Zero-point energy of ⁴⁰Ar³⁵Cl⁺ from local energies

The ¹Σ⁺ state of ⁴⁰Ar³⁵Cl⁺, not rotating, is modelled in cm⁻¹ on the whole line by

H = −2.612 d²/dx² + V, V = 19650y² + 400y³ + 700y⁴, y = 1 − e⁻ˣ < 1.

Here x = 1.7(r − 2.051) for a bond length r in Å, and the reduced mass 18.65 u gives the kinetic coefficient K = 2.612. V was fitted to CCSD(T)/def2-TZVPP energies from 1.84 to 2.43 Å (rms error 0.6 cm⁻¹ about its unrounded minimum) and made to keep a single well outside that range; the rounded numbers define H.

Enclose the lowest eigenvalue E₀, and test the spectroscopic formulas for ⁴⁰Ar³⁵Cl⁺ against it. All claims are about this model, not about experiment.

Bounds, including any figure marked "at least", are rounded outwards (lower ones down, upper ones up). Slacks and percentages come from the printed numbers.

Expanding, V = 19650(x² − 0.9796x³ + 0.5884x⁴ + …). Perturbation theory then gives levels Y₀₀ + ωₑ(v + ½) − ωₑxₑ(v + ½)², with ωₑ = 2√(2.612·19650) = 453.103962, ωₑxₑ = 2.394701 and Dunham's constant Y₀₀ = 0.028010.

A Morse curve D(y − η)² has levels (2v + 1)√(KD)(1 − η) − K(v + ½)². With D = 19603 and η = −7.4×10⁻⁵, V minus that curve is about −0.0001073 − 2.901y + 47y² + 400y³ + 700y⁴, which is at least −0.037 (lowest at y = 0.023). So

E₀ ≥ √(2.612·19603)·1.000074 − 2.612/4 − 0.037 ≥ 225.60.

For A = d/dx + W(y), H = K A†A + U with U = V − KW² + K(1 − y)dW/dy, so E₀ ≥ min U. A linear W repeats the Morse comparison. A term wy² in W would cancel the 400y³ at w ≈ 0.883, and keeps U bounded below for |w| < √(700/2.612) = 16.4. Take

W = −0.48983 + 86.75y + 0.88y²,
U ≈ 225.9643 − 0.01174y − 9.115y² + 1.2y³ + 698y⁴.

U has minima 225.9349 at y = −0.081 and 225.9342 at y = 0.080, so E₀ ≥ 225.934. That removes 88% of the Morse bound's slack. It is still 0.047 under the best upper bound below, 225.9810316. In an uncertified grid solution the discarded K⟨A†A⟩ accounts for 2.4×10⁻⁵ cm⁻¹, and the rest is the mean of U above the bound.

From above, take φ = exp(−86.31x − 86.8e⁻ˣ). Integrating by parts, 173.6⟨yⁿ⁺¹⟩ = (0.98 − n)⟨yⁿ⟩ + n⟨yⁿ⁻¹⟩, so ⟨y⟩ = 0.005645, ⟨y²⟩ = 0.00575971830, ⟨y³⟩ = 3.1195×10⁻⁵ and ⟨y⁴⟩ = 9.9171×10⁻⁵. The kinetic energy is 2.612·86.31/2, and

E₀ ≤ ⟨H⟩ ≈ 112.720860 + 113.178465 + 0.012478 + 0.069420, at most 225.98123.

The local energy Hφ/φ ≈ 226.094 − 4.534y − 29.43y² + 400y³ + 700y⁴ has variance σ² = 0.20506. Also V ≥ 19600y² − 1, which puts E₁ above 671.9. Temple's inequality, E₀ ≥ ⟨H⟩ − σ²/(E₁ − ⟨H⟩), then lowers ⟨H⟩ by 0.20506/(671.9 − 225.98123) ≈ 0.000460, to E₀ ≥ 225.98076.

Now multiply φ by a polynomial F(y). Any positive ψ gives Barta's bound E₀ ≥ min Hψ/ψ, which is the factorization with W = −ψ′/ψ; a linear program chooses F for it. Temple's bound uses the F of lowest energy (Ritz's). Each slack is the distance below 225.9810316, relative to the anharmonic shift |E₀ − ωₑ/2| = 0.571.

degree ≤ | Barta | slack | Temple | slack | Ritz (upper) | time
0 | 214.34 | 2040% | 225.98076 | 0.048% | 225.98123 | 200 ms
2 | 225.70 | 49% | 225.98079 | 0.042% | 225.98116 | 400 ms
4 | 225.910 | 12% | 225.9810301 | 0.00026% | 225.9810320 | 500 ms
6 | 225.9790 | 0.36% | 225.9810315 | 1.8×10⁻⁵% | 225.9810316 | 800 ms
8 | 225.980954 | 0.014% | 225.9810315 | 1.8×10⁻⁵% | 225.9810316 | 1.3 s

Barta's certificate for degree ≤ 6 is F = 1 + 4.7×10⁻⁵ y + 0.02207y² − 0.27394y³ − 0.5926y⁴ − 0.414y⁵ + 0.26y⁶. Its local energy dips to 225.97903 at y = −0.153, 225.97907 at y = −0.014 and 225.97902 at y = 0.111, while φ has an rms width of 0.076 in y. Sturm's theorem shows that neither F nor (H − 225.979)(Fφ)/φ has a root with y ≤ 1.

Barta's bound passes Temple's for φ alone at degree 8. For ⁴⁰Ar³⁵Cl⁺ the best enclosure is 225.9810315 ≤ E₀ ≤ 225.9810316 cm⁻¹. Hence ωₑ/2 = 226.552 is too high by at least 0.57, ωₑ/2 − ωₑxₑ/4 = 225.9533 is too low by at least 0.027 and ωₑ/2 − ωₑxₑ/4 + Y₀₀ = 225.981316 is too high by at least 0.00028.

Gaps and ratios use the printed bounds unless stated. Intermediate decimals and uncertified values are each rounded from full precision. The final lower bound is the table's at degree 6, and the worked certificates are lower rungs.